Ground state of 17 particles with the Riesz repulsion 1/r² on a sphere under gravity

17 identical classical particles lie on the sphere ρ² + z² = 1, each with the energy U = (1 + z) (ρ is the distance from the z axis). Each of the 136 pairs adds v = 1/r², with r the straight-line distance. Enclose the lowest energy E₀ over all configurations.

Bounds are rounded outwards (lower ones down, upper ones up). Gaps come from the printed bounds.

The tangent in r² at r = 1.46 gives v ≥ 0.93826 − 0.22009r² (rounded outwards). All points lie in a ball of squared radius 1, so Σ_pairs r² ≤ 289, while U ≥ 0, and E₀ ≥ 63.9.

The best of 600 numerical descents (point group C2v), with its particles grouped by place on the meridian, and with distances and energies from the unrounded positions:
particles | ρ | z | azimuths φ (°) | nearest r | ΣU | Σv within
1 | 0 | 1 | – | 0.886 | 2.000 | 0
4 | 0.794 | 0.608 | 0 104 180 284 | 0.876 | 6.430 | 4.153
2 | 0.973 | 0.229 | 52 232 | 0.844 | 2.459 | 0.264
2 | 0.999 | −0.043 | 142 322 | 0.866 | 1.915 | 0.250
4 | 0.955 | −0.298 | 12 92 192 272 | 0.825 | 2.809 | 2.812
4 | 0.57 to 0.58 | −0.82 to −0.81 | 52 142 232 322 | 0.814 | 0.728 | 7.553
Pairs between rows add 76.344. The total, verified and rounded up, gives E₀ ≤ 107.72.

Let K(x, x′) = Σ_m K_m(s, s′) cos m(φ − φ′), s being the place on the meridian. If each K_m is a positive semidefinite form in a few functions of s, then Σ_ij K, with i = j included, is a sum of squares. Subtracting it and sharing the one-body terms among the pairs gives E₀ ≥ 136 min [v − 2K(x, x′) + W(x) + W(x′)] with W = [U − K(x, x)]/16. With functions adapted to the trial configuration above, a semidefinite program picks K at sampled positions, and the minimum is then bounded rigorously on small cells that cover all positions. Its dual, the relaxed optimum, is a pair distribution that no configuration need have. The table gives its (uncertified) particle count and mean z in zones cut midway between the rows above. Gaps are relative to 17a|v′(a)| = 47.7, with a = 0.844 the median nearest distance.
functions for m = 0, 1, … | relaxed optimum | lower bound | gap | seconds
4 2 1 | 0.11 at 0.95, 5.39 at 0.71, 0.23 at 0.25, 0.13 at −0.03, 7.96 at −0.42, 3.18 at −0.64 | 92.1 | 33% | 5.3
6 3 3 1 | 0.82 at 0.94, 3.21 at 0.68, 3.77 at 0.21, 1.25 at ≈0, 4.92 at −0.45, 3.03 at −0.83 | 101.35 | 13% | 5.9
8 5 4 4 3 1 | 0.91 at 0.95, 3.43 at 0.64, 2.58 at 0.29, 2.72 at −0.03, 3.35 at −0.43, 4.01 at −0.76 | 106.99 | 1.5% | 6.3
10 8 7 6 5 4 3 2 1 | 0.85 at 0.94, 3.46 at 0.67, 2.99 at 0.26, 2.24 at −0.05, 3.52 at −0.38, 3.94 at −0.79 | 107.24 | 1.0% | 7.1
13 12 10 9 8 7 7 6 4 3 2 1 | 0.84 at 0.94, 3.63 at 0.66, 2.9 at 0.25, 2.09 at −0.05, 3.6 at −0.37, 3.94 at −0.79 | 107.31 | 0.86% | 13

A harmonic costs nothing on a thin ring where its own sum vanishes. On the trial's first row of 4, the unrounded angles give Σ_ij cos m(φ − φ′) = 0, 0.91, 0, 12.58, 0, 6.97, 0, 5.25, 0, 13.91, 0 for m = 1 to 11. Of the best kernel's gap of 0.41 (with shares from unrounded values), 61% is the trial's Σ_ij K, led by m = 0 (24%), m = 2 (19%), m = 4 (11%) and m = 6 (5%). Passing from sampled positions to whole cells loses 10%, and the rest is pairs above the minimum.

The number n of particles with z > cos(5π/32) ≈ 0.882 is 1 in the trial and 0.99 in the best kernel's relaxed optimum. Adding up the table's zones by their means would give 0.84, but the cut runs through a zone. Once n is fixed, pairs with two, one or no particles there can have separate minima. For n = 1 a new kernel gives 16 × 0.78914 + 120 × 0.78904 ≥ 107.31. One more kernel is made for n = 0 and one for n = 2 to 17 together (41 s in all), and each n takes the best bound from any kernel, the earlier ones included:
n | E, at least
0 to 2 | 107.31
3 | 107.36
4 | 107.42
5 | 107.47
6 | 107.52
7 | 107.57
8 | 107.61
9 | 107.66
10 | 107.70
11 to 17 | 107.74
Bounds above 107.72 rule out all but n = 0 to 10 for a ground state. In all, 107.31 ≤ E₀ ≤ 107.72, a gap of 0.86% against the tangent's 92%.